A one-dimensional cluster A₂B₂C with contact forces

The real line holds two bosons A of mass 1, two bosons B of mass 2 and a fixed centre C. H = Σpᵢ²/2mᵢ + Σgᵢⱼδ(xᵢ − xⱼ) over ten pairs (ħ = 1), where g(AA) = −4, g(AB) = −1, g(AC) = −2, g(BB) = −1 and g(BC) = −1. Is A₂B₂C stable, and where is the bottom E of its spectrum?

Decimal bounds, including those on the margin of stability, are rounded outwards (lower ones down, upper ones up). Percentages come from the printed bounds.

A pair of reduced mass μ has the cusp exp(−κ|x|), with κ = −μg: κ(AA) = 4 × 1/2 = 2, κ(AB) = 1 × 2/3 = 2/3, κ(AC) = 2 × 1 = 2, κ(BB) = 1 × 1 = 1 and κ(BC) = 1 × 2 = 2. So A₂ is bound at −½ × 2 × 4 = −4, AB is bound at −½ × 2/3 × 1 = −1/3, AC is bound at −½ × 2 × 2 = −2, B₂ is bound at −½ × 1 × 1 = −1/2 and BC is bound at −½ × 2 × 1 = −1.

Share each particle's kinetic energy equally among its attractive pairs (four for A, four for B), which then have reduced masses μ(AA) = 2, μ(AB) = 8/3, μ(AC) = 4, μ(BB) = 4 and μ(BC) = 8. That gives E ≥ −Σμg²/2 = −142/3 ≥ −47.3334.

Barta: E is at least the least Hψ/ψ of any positive ψ. The product ψ of the ten cusps cancels every δ, and decays in each gap at the rate a = Σκ of the pairs spanning it. With vᵢ = −∂ᵢ ln ψ/mᵢ, the 16 orderings up to reflection have
ordering | a | v | Hψ/ψ = −Σ½mv² | probability
AABBC | 16/3, 20/3, 25/3, 8 | −16/3, −4/3, −5/6, 1/6, 0 | −95/6 | 0.0501
AABCB | 16/3, 20/3, 25/3, 13/3 | −16/3, −4/3, −5/6, 0, 13/6 | −41/2 | 0.0925
AACBB | 16/3, 20/3, 20/3, 13/3 | −16/3, −4/3, 0, 7/6, 13/6 | −127/6 | 0.1157
ABABC | 16/3, 25/3, 25/3, 8 | −16/3, −3/2, 0, 1/6, 0 | −33/2 | 0.0401
ABACB | 16/3, 25/3, 25/3, 13/3 | −16/3, −3/2, 0, 0, 13/6 | −127/6 | 0.0740
ABBAC | 16/3, 25/3, 28/3, 8 | −16/3, −3/2, −1/2, 4/3, 0 | −317/18 | 0.0358
ABBCA | 16/3, 25/3, 28/3, 16/3 | −16/3, −3/2, −1/2, 0, 16/3 | −557/18 | 0.0537
ABCAB | 16/3, 25/3, 25/3, 13/3 | −16/3, −3/2, 0, 4, 13/6 | −175/6 | 0.0740
ABCBA | 16/3, 25/3, 25/3, 16/3 | −16/3, −3/2, 0, 3/2, 16/3 | −593/18 | 0.0301
ACABB | 16/3, 28/3, 20/3, 13/3 | −16/3, 0, 8/3, 7/6, 13/6 | −143/6 | 0.0826
ACBAB | 16/3, 28/3, 25/3, 13/3 | −16/3, 0, 1/2, 4, 13/6 | −163/6 | 0.0661
BAABC | 13/3, 25/3, 25/3, 8 | −13/6, −4, 0, 1/6, 0 | −229/18 | 0.0494
BAACB | 13/3, 25/3, 25/3, 13/3 | −13/6, −4, 0, 0, 13/6 | −313/18 | 0.0911
BABAC | 13/3, 25/3, 28/3, 8 | −13/6, −4, −1/2, 4/3, 0 | −83/6 | 0.0441
BACAB | 13/3, 25/3, 25/3, 13/3 | −13/6, −4, 0, 4, 13/6 | −457/18 | 0.0456
BBAAC | 13/3, 20/3, 28/3, 8 | −13/6, −7/6, −8/3, 4/3, 0 | −21/2 | 0.0551
The least value, in ABCBA, proves E ≥ −593/18 ≥ −32.9445. The probabilities go as 1/Πa, halved for ABCBA and BACAB with no separate mirror image, and averaging with their unrounded values gives E ≤ −21.1323.

The v need not be a gradient. Squaring ∂ᵢ + mᵢvᵢ proves E ≥ −max Σ½mv² whenever the separation speeds of two neighbours, before and after their exchange, add up to at least −2g: 8 for AA, 2 for AB, 4 for AC, 2 for BB and 2 for BC. The centre C keeps v = 0. The optimum rounds to this, with v reversed and negated in mirror images.
ordering | v | Σ½mv²
AABBC | −6.1, −2.1, −1.15, −0.15, 0 | 22.155
AABCB | −5.76, −1.76, −0.74, 0, 1.85 | 22.1077
AACBB | −5.38, −1.38, 0, 1.26, 2.26 | 22.1196
ABABC | −5.82, −2.14, −1.09, −0.1, 0 | 22.11985
ABACB | −5.48, −1.78, −0.8, 0, 1.9 | 22.1136
ABBAC | −5.7, −2.14, −1.14, −0.13, 0 | 22.13265
ABBCA | −4.77, −1.67, −0.67, 0, 3.87 | 22.1027
ABCAB | −4.54, −1.31, 0, 3.2, 2.22 | 22.0703
ABCBA | −4.31, −1.33, 0, 1.33, 4.31 | 22.1139
ACABB | −4.28, 0, 2.62, 1.63, 2.63 | 22.1652
ACBAB | −4.06, 0, 0.69, 3.68, 2.58 | 22.1455
BAABC | −3.16, −4.84, −0.84, −0.07, 0 | 22.0561
BAACB | −2.83, −4.53, −0.53, 0, 1.93 | 22.1347
BABAC | −3.13, −4.69, −1.17, 0.06, 0 | 22.16565
BACAB | −2.24, −3.47, 0, 3.47, 2.24 | 22.0761
BBAAC | −3.2, −2.2, −3.72, 0.28, 0 | 22.0384
In AACBB, for instance, AA has 2 × 4 = 8, AC has 1.38 + 2.62 = 4 with ACABB, CB has 1.26 + 0.74 = 2 with AABCB and BB has 2 × 1 = 2. Hence E ≥ −22.16565.

For an upper bound, let the rate in a gap depend freely on the two groups that it separates: a = 5 for A–AB₂C, 4.6 for B–A₂BC, 9.9 for C–A₂B₂, 6.8 for A₂–B₂C, 8.4 for AB–ABC, 10.2 for AC–AB₂, 7.4 for B₂–A₂C and 9.2 for BC–A₂B.
ordering | probability, rounded to sum to 1 | v | Σ½mv² | contacts Σga
AABBC | 0.0450 | −5, −1.8, −1.2, −0.35, 0 | 15.68 | −20 − 6.8 − 9.2 − 9.9 = −45.9
AABCB | 0.0969 | −5, −1.8, −1.2, 0, 2.3 | 20.85 | −20 − 6.8 − 9.2 − 4.6 = −40.6
AACBB | 0.1205 | −5, −1.8, 0, 1.4, 2.3 | 21.37 | −20 − 13.6 − 7.4 − 4.6 = −45.6
ABABC | 0.0365 | −5, −1.7, −0.8, −0.35, 0 | 15.83 | −5 − 8.4 − 9.2 − 9.9 = −32.5
ABACB | 0.0785 | −5, −1.7, −0.8, 0, 2.3 | 21.00 | −5 − 8.4 − 18.4 − 4.6 = −36.4
ABBAC | 0.0329 | −5, −1.7, −0.9, 0.3, 0 | 16.25 | −5 − 8.4 − 10.2 − 19.8 = −43.4
ABBCA | 0.0651 | −5, −1.7, −0.9, 0, 5 | 28.70 | −5 − 8.4 − 10.2 − 10 = −33.6
ABCAB | 0.0860 | −5, −1.7, 0, 3.8, 2.3 | 27.90 | −5 − 8.4 − 16.8 − 4.6 = −34.8
ABCBA | 0.0395 | −5, −1.7, 0, 1.7, 5 | 30.78 | −5 − 8.4 − 8.4 − 5 = −26.8
ACABB | 0.0803 | −5, 0, 2.8, 1.4, 2.3 | 23.67 | −10 − 20.4 − 7.4 − 4.6 = −42.4
ACBAB | 0.0708 | −5, 0, 0.9, 3.8, 2.3 | 25.82 | −10 − 10.2 − 8.4 − 4.6 = −33.2
BAABC | 0.0396 | −2.3, −3.8, −0.8, −0.35, 0 | 12.95 | −4.6 − 33.6 − 9.2 − 9.9 = −57.3
BAACB | 0.0853 | −2.3, −3.8, −0.8, 0, 2.3 | 18.12 | −4.6 − 33.6 − 18.4 − 4.6 = −61.2
BABAC | 0.0358 | −2.3, −3.8, −0.9, 0.3, 0 | 13.37 | −4.6 − 8.4 − 10.2 − 19.8 = −43
BACAB | 0.0467 | −2.3, −3.8, 0, 3.8, 2.3 | 25.02 | −4.6 − 16.8 − 16.8 − 4.6 = −42.8
BBAAC | 0.0406 | −2.3, −1.4, −2.8, 0.3, 0 | 11.22 | −4.6 − 7.4 − 40.8 − 19.8 = −72.6
The unrounded entries give E ≤ −21.4997, and sums of 3, 8 and 24 such functions, with identical particles told apart and then symmetrized, give −21.6153, −21.7188 and −21.7768 (2.8 s).

Against E ≤ −21.7768, relative gaps are 117% for shared kinetic energy, 51% for Barta and 1.6% for the unrounded v, whose bound is −22.1144 (20 ms). Uncertified, the optimum's multipliers (and the trial state) give probability 0.128 (0.123) to AACBB, 0.100 (0.097) to AABCB and 0.107 (0.094) to ABCAB, the trial state's three likeliest orderings, while ⟨δ⟩ is 2.91 (2.85) for AA, 2.33 (2.27) for AB, 3.49 (3.42) for AC, 2.41 (2.37) for BB and 3.43 (3.46) for BC.

The same bound on the fragments gives thresholds of at least −15.5043 for B + A₂BC, at least −11.6112 for B₂ + A₂C, at least −8.3250 for A + AB₂C, at least −8.1766 for C + A₂B₂, at least −7.3800 for A₂ + B₂C, at least −6.4036 for BC + A₂B, at least −4.6075 for AB + ABC and at least −3.5496 for AC + AB₂. So A₂B₂C is stable, by at least 6.2725, or about 29% of |E|.